Two-mode Dicke model of 2 + 2 qubits with a diamagnetic term

Qubits with Pauli matrices X, Y, Z form groups of N = 2 and 2, and Σₛ sums over group s. They couple to two untruncated modes through q = a + a†, q′ = b + b† and yₛ = ΣₛXᵢ/√Nₛ. In units of a's quantum,
H = a†a + 2.25b†b + 0.75Σ₁Zᵢ + Σ₂Zᵢ + 0.25q² + 0.6qy₁ + 0.4qy₂ + 0.3q′y₂.
Enclose the ground energy E over all spin sectors, and ⟨q²⟩.

Bounds and percentage ranges are rounded outwards (lower ends down, upper ends up), and product states' energies are rounded up. Gaps and percentage errors come from the printed numbers.

With |A|² = A†A, a†a = |a − a†|²/4 + q²/4 − 1/2, so the commuting coordinates x = (q, q′, y₁, y₂) have the potential xᵀKx/4, with K = [2, 0, 1.2, 0.8; 0, 2.25, 0, 0.6; 1.2, 0, 0, 0; 0.8, 0.6, 0, 0]. The qubits' splittings are Δ = 1.5, 2. If each group were an oscillator (Holstein–Primakoff), the squared frequencies would be the eigenvalues of diag(1, 2.25, 1.5, 2)(K + diag(0, 0, 1.5, 2)), so z⁴ − 13.3125z³ + 58.205625z² − 91.02375z + 29.0142 = 0 and z ≈ 0.422, 2.83, 4.02, 6.04. The unrounded roots estimate E as (Σ√z − 6.75)/2 − 3.5 ≈ −3.4776. A product state with ⟨X⟩ = 0, 0, and each mode in its best Gaussian state, gives E ≤ −3.2928. Ritz's method on 4464 permutation-symmetric states about it gives E ≤ −3.4599, a gain of C ≈ 0.167.

From below, subtract |A|²/4 for one operator A on each mode and each qubit, as if the ground state were a Gaussian in x.
For a: A = (a − a†) + 1.265q − 0.021q′ + 0.461y₁ + 0.26y₂. Its commutator leaves (1.265 − 1)/2 = 0.1325.
For b: A = 1.5(b − b†) − 0.032q + 1.486q′ + 0.008y₁ + 0.219y₂. Its commutator leaves (2.229 − 2.25)/2 = −0.0105.
For a qubit of group 1: A = −icY + 1.302(X − y₁/√2) + (0.522q + 0.006q′ + 1.214y₁ − 0.042y₂)/√2. Its own X has the weight 1.302 + (1.214 − 1.302)/2 = 1.258, so c = 1.5/1.258 ≈ 1.19237 makes the commutator supply 0.75Z. In the sum over the group, Σ(X − y/√N)² = N − y² and its cross terms cancel, so the group costs 2(c² + 1.302²)/4 ≤ 1.5585.
For a qubit of group 2: A = −icY + 1.454(X − y₂/√2) + (0.354q + 0.199q′ − 0.05y₁ + 1.412y₂)/√2. Its own X has the weight 1.454 + (1.412 − 1.454)/2 = 1.433, so c = 2/1.433 ≈ 1.3957, and the cost is 2(c² + 1.454²)/4 ≤ 2.0311.
Let W's rows be the linear forms in x that end each A. What is left of K is
K + diag(0, 0, 1.302², 1.454²) − WᵀW = [0.000951, 0.000539, 0.001083, 0.000184; 0.000539, 0.001726, 0.000459, −0.00071; 0.001083, 0.000459, 0.006323, −0.000024; 0.000184, −0.00071, −0.000024, 0.003047].
That is positive semidefinite, with the nonzero pivots 9.5e-4, 0.0014, 0.0051, 0.0025, so E ≥ 0.1325 − 0.0105 − 1.5585 − 2.0311 = −3.4676.

With more digits, and with parts of W left out:
restriction | lower bound | gap/C | time
no x in the modes' A (adiabatic) | −5.126 | 10 | 10 ms
W diagonal | −4.704 | 7.4 | 10 ms
no q or q′ in the qubits' A | −3.629 | 1.0 | 10 ms
no y in the modes' A | −3.602 | 0.85 | 10 ms
no restriction | −3.4645 | 0.028 | 10 ms
The oscillator estimate is too low by 7.8% to 11% of C.

Re-optimized squares give H + 0.05q² ≥ −3.4164 and H − 0.05q² ≥ −3.518. Subtracting E ≤ −3.4599 and dividing shows 0.87 ≤ ⟨q²⟩ ≤ 1.162 in the ground state, where a's vacuum has 1.

With one thing changed, and C taken afresh in each row:
change | product state's ⟨X⟩ | its energy | oscillator estimate | E | gap/C
mode–qubit couplings × 0.25 | 0, 0 | −3.2928932 | −3.3018526 | [−3.3018330, −3.3018252] | 8.7e-4
× 0.5 | 0, 0 | −3.29289 | −3.33012 | [−3.32975, −3.32961] | 0.0038
× 0.75 | 0, 0 | −3.29289 | −3.38306 | [−3.38062, −3.37969] | 0.011
× 1.5 | 0.789, 0.6 | −3.524 | unstable | [−3.896, −3.810] | 0.30
× 2 | 0.946, 0.867 | −4.860 | unstable | [−5.167, −4.938] | 2.9
each N × 4 | 0, 0 | −13.7928 | −13.9776 | [−13.9737, −13.9717] | 0.011
each N × 20 | 0, 0 | −69.79289 | −69.97756 | [−69.97674, −69.97626] | 0.0026